The monomer–dimer gas on a three-dimensional net with coordination 6 and 7

The infinite net has sites A, B and C in each cell (r₁,r₂,r₃). The bonds are A–B, A–B(0,1,0), A–B(0,0,−1), A–C, A–C(0,−1,0), A–C(0,0,−1), A–C(0,−1,−1), B–C(−1,0,0), B–C(−1,−1,0), B–C(−1,0,−1) and their translates, where a bare letter means cell 0. Dimers cover bonds, no two sharing a site, with activity z = 1. Bound the pressure p = lim (ln Z)/N per site.

Bounds are rounded outwards (lower ones down, upper ones up), and the gaps between them come from the printed numbers.

By Heilmann–Lieb the matching polynomial's roots are real, with squares x ≤ 4(7 − 1) = 24. So p is the mean of g(x) = ½ ln(1 + x), whose derivatives alternate in sign. By Godsil, ⟨xᵏ⟩ counts closed walks of length 2k on the tree of self-avoiding paths.

From A or C, the paths of 1, 2, … steps number 7, 39, 222, 1224, 6768, and the closed walks of 2, 4, … steps 7, 7² + 3×5 + 4×6 = 88, 7³ + 2×7×39 + 3×5² + 4×6² + 222 = 1330, then 22048 and 386468.
From B, the paths of 1, 2, … steps number 6, 36, 204, 1124, 6240, and the closed walks of 2, 4, … steps 6, 6² + 6×6 = 72, 6³ + 2×6×36 + 6×6² + 204 = 1068, then 17552 and 306344.
With 14 rings of 4 bonds per cell, the mean first departs from that on the tree of all non-reversing paths at k = 4: 61760/3 − 8×14/3 = 61648/3.

For k = 0, 1, …, the moments mₖ = ⟨xᵏ⟩ begin 1, 20/3, 248/3, 3728/3, 61648/3, 359760, 19625936/3, 122224496. The means of (24 − x)xᵏ begin 52/3, 232/3, 2224/3, 27824/3, 133424, 6276784/3.

A Gauss, Radau or Lobatto rule replaces the spectrum by a few weighted nodes with the same moments up to order K, fixing none, one or both ends of x's range as nodes. The others are the roots of a polynomial that is orthogonal under the weight which vanishes at those ends. The rule integrates a Hermite interpolant of g, whose remainder has one sign, so rules with a node at 0 give lower bounds and the others upper bounds.
K = 1: Lobatto gives (13/18) g(0) + (5/18) g(24), so p ≥ 0.447.
   Gauss gives g(20/3), so p ≤ 1.019.
K = 2: Radau gives (43/93) g(0) + (50/93) g(62/5), so p ≥ 0.697.
   Radau gives (338/381) g(58/13) + (43/381) g(24) ≈ 0.753 + 0.182, so p ≤ 0.935.
K = 3: Lobatto gives (161/417) g(0) + 0.5597 g(278/29) + (34/627) g(24) ≈ 0 + 0.660 + 0.087, so p ≥ 0.747.
   Gauss, from the roots of 43x² − 778x + 1632, gives 0.6796 g(2.422) + 0.3204 g(15.67) ≈ 0.418 + 0.451, so p ≤ 0.869.
K = 4: Radau, from the roots of 204x² − 4819x + 21730, gives 0.2976 g(0) + 0.49303 g(6.0679) + 0.20935 g(17.555) ≈ 0 + 0.4821 + 0.3057, so p ≥ 0.787.
   Radau, from the roots of 966x² − 14545x + 23578, gives 0.602455 g(1.84780) + 0.36954 g(13.21) + 0.028008 g(24) ≈ 0.3152 + 0.4904 + 0.0451, so p ≤ 0.851.
K = 5: Lobatto, from the roots of 11789x² − 242051x + 906484, gives 0.2635 g(0) + 0.4638 g(4.928) + 0.25756 g(15.604) + 0.01509 g(24) ≈ 0 + 0.4127 + 0.3618 + 0.0243, so p ≥ 0.798.
   Gauss, from the roots of 9701x³ − 283187x² + 2010816x − 2050424, gives 0.4935 g(1.221) + 0.3608 g(9.246) + 0.1457 g(18.72) ≈ 0.197 + 0.420 + 0.217, so p ≤ 0.834.
K = 6: Radau, from the roots of 256303x³ − 8890729x² + 86406996x − 204243232, gives 0.21868 g(0) + 0.40307 g(3.492) + 0.27155 g(11.71) + 0.10670 g(19.49) ≈ 0 + 0.303 + 0.345 + 0.161, so p ≥ 0.809.
   Radau, from the roots of 2150009x³ − 56090711x² + 345202404x − 291597440, gives 0.4487 g(1.001) + 0.35613 g(7.8633) + 0.1869 g(17.22) + 0.008261 g(24) ≈ 0.156 + 0.389 + 0.271 + 0.013, so p ≤ 0.829.

Gaps are relative to the last row's midpoint, p ≈ 0.819, and K = 9 is skipped.
K | p ≥ | p ≤ | gap/p
6 | 0.809 | 0.829 | 2.4%
7 | 0.812 | 0.824 | 1.5%
8 | 0.8153 | 0.8220 | 0.82%
10 | 0.8173 | 0.8197 | 0.29%
These rules and 10 exact moments took 3 s. The Mayer series begins 10/3 − 62/3 + 1864/9 − 7706/3 ≈ −2379, with growing terms. Over a range of z, K = 8 gives:
z | p ≥ | p ≤
1/4 | 0.40703 | 0.40720
1/2 | 0.5935 | 0.5950
1 | 0.8153 | 0.8220
2 | 1.063 | 1.085
4 | 1.328 | 1.377
10 | 1.693 | 1.795

The covered share of the sites is ρ = ⟨zx/(1 + zx)⟩. Its derivatives in x alternate too, and the rules without the top node are Padé approximants. These are the first few.
ρ ≤ 20z/(3 + 20z) ≤ 0.8696
ρ ≥ 100z/(15 + 186z) ≥ 0.4975
ρ ≤ (860z + 4896z²)/(129 + 2334z + 4896z²) ≤ 0.7822
ρ ≥ (4080z + 45788z²)/(612 + 14457z + 65190z²) ≥ 0.6213
ρ ≤ (194020z + 3257892z² + 6151272z³)/(29103 + 849561z + 6032448z² + 6151272z³) ≤ 0.7352
K = 10 gives 0.689 ≤ ρ ≤ 0.701. The Bethe approximation, which ignores rings, gives p ≈ 0.8175, and that is not excluded by the bounds.